Which solvable potential comes closest to a harmonic trap with a Gaussian plug?

In the continuum in three dimensions, H = −½∇² + V(r) (ħ = 1, unit mass), with V(r) = r²/2 + e^(−2r²). With n radial nodes, bound the levels (n = 0, ℓ = 3), (n = 1, ℓ = 2), (n = 0, ℓ = 4) and (n = 0, ℓ = 6) by pointwise comparison with solvable potentials. Errors, in brackets, are relative to the kinetic energy.

Bounds are rounded outwards (lower ones down, upper ones up). Errors and the gap come from the printed numbers.

Let U be V plus the centrifugal term. If U − W ≥ c everywhere, min–max puts each level above c plus W's level, and U − W ≤ c puts it below. Each c is proved in interval arithmetic, for rounded parameters. Only some of the forms tried are listed. On each side the last is the best, leaving aside any that barely improves on a simpler one. Errors are measured from the middle of the node count's interval.

For n = 0, ℓ = 3, U = r²/2 + e^(−2r²) + 6/r², and a validated node count gives 4.50699 < E < 4.50700, with a kinetic energy near 2.24.
- The Coulomb form, W = ½[s(s − 1)/r² − b/r], has the level ½[−b²/(2n + 2s)²]. With s = 4 and b = 16.1: W = 6/r² − 8.05/r and U − W ≥ 6.025, tightest at r ≈ 2.0. Adding ½[−(16.1/8)²] ≈ −2.0251 gives E ≥ 3.99 (23%).
- The oscillator form, W = ½[s(s − 1)/r² + b²r²], has the level ½[b(4n + 2s + 1)]. With s = 4 and b = 1: W = 6/r² + 0.5r² and U − W ≥ 0, tightest at r = ∞. Adding ½[1·9] ≈ 4.50000 gives E ≥ 4.5000 (0.31%).
- From below, the search found no gain from moving s away from 4 in the Coulomb and oscillator forms.
- Oscillator, with s = 4 and b = 1: W = 6/r² + 0.5r² and U − W ≤ 1, tightest at r = 0. Adding ½[1·9] ≈ 4.500 gives E ≤ 5.50 (44%).
- Pseudoharmonic, with s = 4.07 and b = 1.01: W = 6.24745/r² + 0.51005r² and U − W ≤ −0.09968, tightest at r ≈ 2.2. Adding ½[1.01·9.14] ≈ 4.61570 gives E ≤ 4.5161 (0.41%).
The gap is 0.72%. This is how far the two best curves lie from U:
r | 1.1 | 1.6 | 2 | 2.6 | 3.1
probability inside r | 2% | 17% | 46% | 86% | 98%
oscillator, below | 0.0889 | 0.0060 | 0.0003 | 1×10⁻⁶ | 4×10⁻⁹
pseudoharmonic, above | 0.0281 | 0.0167 | 0.0020 | 0.0049 | 0.0226

For n = 1, ℓ = 2, U = r²/2 + e^(−2r²) + 3/r², and a validated node count gives 5.5345 < E < 5.5346, with a kinetic energy near 2.72.
- Coulomb, with s = 3 and b = 16: W = 3/r² − 8/r and U − W ≥ 6, tightest at r ≈ 2.0. Adding ½[−(16/8)²] ≈ −2.000 gives E ≥ 4.00 (56%).
- Oscillator, with s = 3 and b = 1: W = 3/r² + 0.5r² and U − W ≥ 0, tightest at r = ∞. Adding ½[1·11] ≈ 5.5000 gives E ≥ 5.500 (1.3%).
- Oscillator, with s = 3 and b = 1: W = 3/r² + 0.5r² and U − W ≤ 1, tightest at r = 0. Adding ½[1·11] ≈ 5.500 gives E ≤ 6.50 (35%).
- Pseudoharmonic, with s = 3.09 and b = 1.01: W = 3.22905/r² + 0.51005r² and U − W ≤ −0.0862, tightest at r ≈ 0.79. Adding ½[1.01·11.18] ≈ 5.6459 gives E ≤ 5.560 (0.94%).

For n = 0, ℓ = 4, U = r²/2 + e^(−2r²) + 10/r², and a validated node count gives 5.50235 < E < 5.50236, with a kinetic energy near 2.75.
- Coulomb, with s = 5 and b = 22.2: W = 10/r² − 11.1/r and U − W ≥ 7.464, tightest at r ≈ 2.2. Adding ½[−(22.2/10)²] ≈ −2.4642 gives E ≥ 4.99 (19%).
- Oscillator, with s = 5 and b = 1: W = 10/r² + 0.5r² and U − W ≥ 0, tightest at r = ∞. Adding ½[1·11] ≈ 5.50000 gives E ≥ 5.5000 (0.086%).
- Oscillator, with s = 5 and b = 1: W = 10/r² + 0.5r² and U − W ≤ 1, tightest at r = 0. Adding ½[1·11] ≈ 5.500 gives E ≤ 6.50 (36%).
- Pseudoharmonic, with s = 5.05 and b = 1.01: W = 10.22625/r² + 0.51005r² and U − W ≤ −0.0817, tightest at r ≈ 0.79. Adding ½[1.01·11.1] ≈ 5.6055 gives E ≤ 5.524 (0.79%).
- The trigonometric Rosen–Morse form, W = ½[s(s − 1)α²/sin²(αr) − bα cot(αr)], has the level ½[−b²/(2n + 2s)² + α²(n + s)²] inside a wall at π/α. With α = 0.51, s = 6.42 and b = 19.2: W = 4.52527182/sin²(0.51r) − 4.896 cot(0.51r) and U − W ≤ 1.2813, tightest at r ≈ 1.8 and 2.9. Adding ½[3.2742² − (19.2/12.84)²] ≈ 4.2422 gives E ≤ 5.524 (0.79%).

For n = 0, ℓ = 6, U = r²/2 + e^(−2r²) + 21/r², and a validated node count gives 7.500263 < E < 7.500264, with a kinetic energy near 3.75.
- Coulomb, with s = 7 and b = 36.9: W = 21/r² − 18.45/r and U − W ≥ 10.473, tightest at r ≈ 2.6. Adding ½[−(36.9/14)²] ≈ −3.4735 gives E ≥ 6.99 (14%).
- Oscillator, with s = 7 and b = 1: W = 21/r² + 0.5r² and U − W ≥ 0, tightest at r = ∞. Adding ½[1·15] ≈ 7.500000 gives E ≥ 7.50000 (0.0070%).
- Oscillator, with s = 7 and b = 1: W = 21/r² + 0.5r² and U − W ≤ 1, tightest at r = 0. Adding ½[1·15] ≈ 7.500 gives E ≤ 8.50 (27%).
- Trigonometric Rosen–Morse, with α = 0.44, s = 8.78 and b = 29.2: W = 6.61225312/sin²(0.44r) − 6.424 cot(0.44r) and U − W ≤ 1.436, tightest at r ≈ 2.2 and 3.2. Adding ½[3.8632² − (29.2/17.56)²] ≈ 6.0796 gives E ≤ 7.516 (0.42%).
- Pseudoharmonic, with s = 7.04 and b = 1.01: W = 21.2608/r² + 0.51005r² and U − W ≤ −0.1023, tightest at r ≈ 2.3. Adding ½[1.01·15.08] ≈ 7.6154 gives E ≤ 7.514 (0.37%).

By these comparisons, the step from (n = 0, ℓ = 4) up to (n = 1, ℓ = 2) is between −0.024 and 0.060, which leaves their order open.